A correlation in the Ising ferromagnet in a field on the dual bow-tie lattice

The infinite dual bow-tie lattice has sites A, B and C in each cell (x,y). The bonds are A–B, A–B(1,0), A–C(0,−1), B–C, B–C(−1,0) and their translates, where a bare letter means cell 0. Each site has a spin + or −, and δᵢⱼ is 1 for equal spins and 0 otherwise, while uᵢ is 1 for + and 0 for −. The Boltzmann weight has a factor 2^δᵢⱼ for each bond and (4/3)^uᵢ for each site. Up to a shift of the energy's zero, that is H = −ΣJσᵢσⱼ − hΣσᵢ with βJ = 0.347 and βh = 0.144. Bound ⟨δᵢⱼ⟩ on sites A and B(1,0), averaged over the lattice's symmetries, in any periodic Gibbs state.

Bounds are rounded outwards (lower ones down, upper ones up), and the gaps between them come from the printed numbers.

Averaging over lattice symmetries keeps a state Gibbs. In a Gibbs state any finite set of free sites has Boltzmann probabilities given its boundary (the Dobrushin–Lanford–Ruelle equations), but the boundary's distribution is unknown. So any quantity's average lies between its least and greatest conditional mean, and terms that average to zero by symmetry may be added to it first. The tables give these conditional means, with one boundary state for each distinct row of means, and in each ⟨X⟩ is the wanted average.

Let site 0 = A be free, with the boundary 1 = B, 2 = B(1,0), 3 = C(0,−1). Take X = (δ₀₁ + δ₀₂)/2, Y = u₀ and V = u₃. By symmetry ⟨Y⟩ = ⟨V⟩.
boundary | odds +:− | X | Y | V | X + (2/9)(Y − V)
+++ | 32:3 | 32/35 | 32/35 | 1 | 94/105
++− | 8:3 | 8/11 | 8/11 | 0 | 0.889
+−+ | 8:3 | 1/2 | 8/11 | 1 | 0.439
+−− | 2:3 | 1/2 | 2/5 | 0 | 0.589
−−+ | 2:3 | 3/5 | 2/5 | 1 | 0.467
−−− | 1:6 | 6/7 | 1/7 | 0 | 0.889
X is least at +−+ and +−−, so ⟨X⟩ ≥ 1/2. X + (2/9)(Y − V) is greatest at +++, so ⟨X⟩ ≤ 94/105.

Let sites 0 = A and 1 = B be free, with the boundary 2 = B(1,0), 3 = C(0,−1), 4 = A(−1,0), 5 = C, 6 = C(−1,0). Take X = δ₀₁, Y = δ₀₂, V = (δ₀₂ + δ₁₄ + δ₁₅ + δ₁₆ + δ₂₅)/5 and W = δ₂₅. By symmetry ⟨X⟩ = ⟨Y⟩, ⟨X⟩ = ⟨V⟩ and ⟨X⟩ = ⟨W⟩.
boundary | odds ++:+−:−+:−− | X | Y | V | W | X − (2/19)(X − Y) − (4/9)(X − V) + (1/11)(X − W) | X + (1/6)(X − Y) + (2/3)(X − V) − (1/7)(X − W)
+++++ | 512:24:48:9 | 521/593 | 536/593 | 0.9474 | 1 | 0.901 | 0.84584
++++− | 128:24:12:9 | 137/173 | 152/173 | 638/865 | 1 | 0.758 | 0.843
+++−+ | 128:24:12:9 | 137/173 | 152/173 | 93/173 | 0 | 0.760 | 0.834
+++−− | 32:24:3:9 | 41/68 | 14/17 | 157/340 | 0 | 0.618 | 0.574
++−+− | 32:24:3:9 | 41/68 | 14/17 | 45/68 | 1 | 0.616 | 0.584
++−−− | 32:96:3:36 | 68/167 | 128/167 | 524/835 | 0 | 0.57996 | 0.142
+−+++ | 128:6:48:9 | 137/191 | 134/191 | 853/955 | 1 | 0.768 | 0.643
+−++− | 32:6:12:9 | 41/59 | 38/59 | 40/59 | 1 | 0.654 | 0.758
+−+−+ | 32:6:12:9 | 41/59 | 38/59 | 141/295 | 0 | 0.656 | 0.749
+−+−− | 8:6:3:9 | 17/26 | 7/13 | 11/26 | 0 | 0.599 | 0.734
+−−+− | 8:6:3:9 | 17/26 | 7/13 | 81/130 | 1 | 0.597 | 0.743
+−−−− | 8:24:3:36 | 44/71 | 32/71 | 212/355 | 0 | 0.648 | 0.574
−++++ | 128:6:48:9 | 137/191 | 57/191 | 117/191 | 0 | 0.692 | 0.754
−+++− | 32:6:12:9 | 41/59 | 21/59 | 124/295 | 0 | 0.600 | 0.835
−++−+ | 32:6:12:9 | 41/59 | 21/59 | 183/295 | 1 | 0.598 | 0.845
−++−− | 8:6:3:9 | 17/26 | 6/13 | 79/130 | 1 | 0.582 | 0.766
−+−+− | 8:6:3:9 | 17/26 | 6/13 | 53/130 | 0 | 0.584 | 0.757
−+−−− | 8:24:3:36 | 44/71 | 39/71 | 58/71 | 1 | 0.665 | 0.554
−−+++ | 64:3:96:18 | 82/181 | 114/181 | 594/905 | 0 | 0.603 | 0.223
−−++− | 16:3:24:18 | 34/61 | 42/61 | 143/305 | 0 | 0.583 | 0.515
−−+−+ | 16:3:24:18 | 34/61 | 42/61 | 204/305 | 1 | 0.580 | 0.524
−−+−− | 4:3:6:18 | 22/31 | 24/31 | 107/155 | 1 | 0.681 | 0.753
−−−+− | 4:3:6:18 | 22/31 | 24/31 | 76/155 | 0 | 0.683 | 0.744
−−−−− | 2:6:3:36 | 38/47 | 39/47 | 212/235 | 1 | 0.835 | 0.770
X − (2/19)(X − Y) − (4/9)(X − V) + (1/11)(X − W) is least at ++−−−, so ⟨X⟩ ≥ 0.5799. X + (1/6)(X − Y) + (2/3)(X − V) − (1/7)(X − W) is greatest at +++++, so ⟨X⟩ ≤ 0.8459.

Let sites 0 = A, 1 = B and 2 = C be free, with the boundary 3 = B(1,0), 4 = C(0,−1), 5 = A(−1,0), 6 = C(−1,0), 7 = A(0,1). Take X = (δ₀₁ + δ₁₂)/2, Y = (δ₀₃ + δ₁₅ + δ₁₆ + δ₂₃)/4, V = (u₀ + u₂)/2 and W = (u₄ + u₅ + u₆ + u₇)/4. By symmetry ⟨X⟩ = ⟨Y⟩ and ⟨V⟩ = ⟨W⟩.
boundary | X | Y | V | W | X − (3/8)(X − Y) − (1/38)(V − W) | X + (1/3)(X − Y) + (2/7)(V − W)
+++++ | 241/277 | 0.916 | 0.901 | 1 | 0.890 | 0.826
++++− | 0.7836 | 0.8496 | 0.7959 | 3/4 | 0.807 | 0.775
+++−+ | 0.76763 | 0.68577 | 346/397 | 3/4 | 0.734 | 0.82964
+++−− | 194/275 | 171/275 | 409/550 | 1/2 | 0.668 | 0.803
++−−+ | 0.5663 | 0.6776 | 0.8129 | 1/2 | 0.600 | 0.619
++−−− | 0.57799 | 0.64498 | 0.65837 | 1/4 | 0.59236 | 0.672
+−++− | 397/559 | 433/559 | 382/559 | 1/2 | 0.730 | 0.741
+−+−− | 19/28 | 27/49 | 59/98 | 1/4 | 0.621 | 0.822
+−−−− | 268/421 | 254/421 | 208/421 | 0 | 0.611 | 0.789
−++++ | 397/559 | 0.591 | 382/559 | 1 | 0.674 | 0.659
−+++− | 0.5954 | 13/20 | 0.5073 | 3/4 | 0.622 | 0.508
−++−+ | 19/28 | 22/49 | 59/98 | 3/4 | 0.596 | 0.713
−++−− | 277/430 | 116/215 | 181/430 | 1/2 | 0.607 | 0.656
−+−−+ | 268/421 | 513/842 | 208/421 | 1/2 | 0.626 | 0.644
−+−−− | 184/265 | 387/530 | 88/265 | 1/4 | 0.706 | 0.706
−−++− | 286/547 | 383/547 | 181/547 | 1/2 | 0.594 | 0.415
−−+−− | 166/247 | 619/988 | 61/247 | 1/4 | 0.655 | 0.686
−−−−− | 34/43 | 36/43 | 31/172 | 0 | 0.803 | 0.827
X − (3/8)(X − Y) − (1/38)(V − W) is least at ++−−−, so ⟨X⟩ ≥ 0.5923. X + (1/3)(X − Y) + (2/7)(V − W) is greatest at +++−+, so ⟨X⟩ ≤ 0.8297.

Using every such identity gives a linear program for the boundary states' probabilities. Each row below adds one set of free sites, which replaces any that it contains. Gaps are relative to |⟨δᵢⱼ⟩ − 1/2|, the distance from random states, which is 0.268 at the last row's midpoint.
region added | unknowns | ⟨δᵢⱼ⟩ ≥ | ⟨δᵢⱼ⟩ ≤ | gap | time
each single site | 13 | 0.710 | 0.894 | 69% | 0.01 s
C(0,−1), A | 14 | 0.725 | 0.871 | 54% | <0.01 s
A, B | 39 | 0.753 | 0.815 | 23% | 0.02 s
A, B, C | 27 | 0.754 | 0.811 | 21% | 0.01 s
A, A(1,0), B(1,0) | 63 | 0.759 | 0.798 | 15% | 0.03 s
A, B, C, B(1,0) | 67 | 0.762 | 0.798 | 13% | 0.03 s
A, C, A(1,0), B(1,0), C(1,0) | 55 | 0.763 | 0.793 | 11% | 0.03 s
A, B, C, A(1,0), B(1,0), C(1,0) | 79 | 0.764 | 0.779 | 5.6% | 0.05 s
A, C, A(1,0), B(1,0), C(1,0), A(0,1), A(1,1) | 144 | 0.7652 | 0.7740 | 3.3% | 0.2 s
A, C, A(1,0), B(1,0), C(1,0), A(2,0), B(2,0), C(2,0) | 156 | 0.7656 | 0.7712 | 2.1% | 0.2 s

In row 8, the range is [0.600, 0.837] from one region and its own symmetries alone, [0.757, 0.794] with identities between single sites and [0.764, 0.779] with those between pairs. The largest shifts, in total variation, that each neighbour alone can cause in a site's distribution sum to as much as 4×9/28 ≈ 1.29, so Dobrushin's criterion does not apply. With the weight 2^(δᵢⱼ) changed to w^(δᵢⱼ), row 8 gives [0.573, 0.576] at w = 5/4, [0.632, 0.642] at w = 3/2, [0.923, 0.941] at w = 3 and [0.780, 0.991] at w = 5.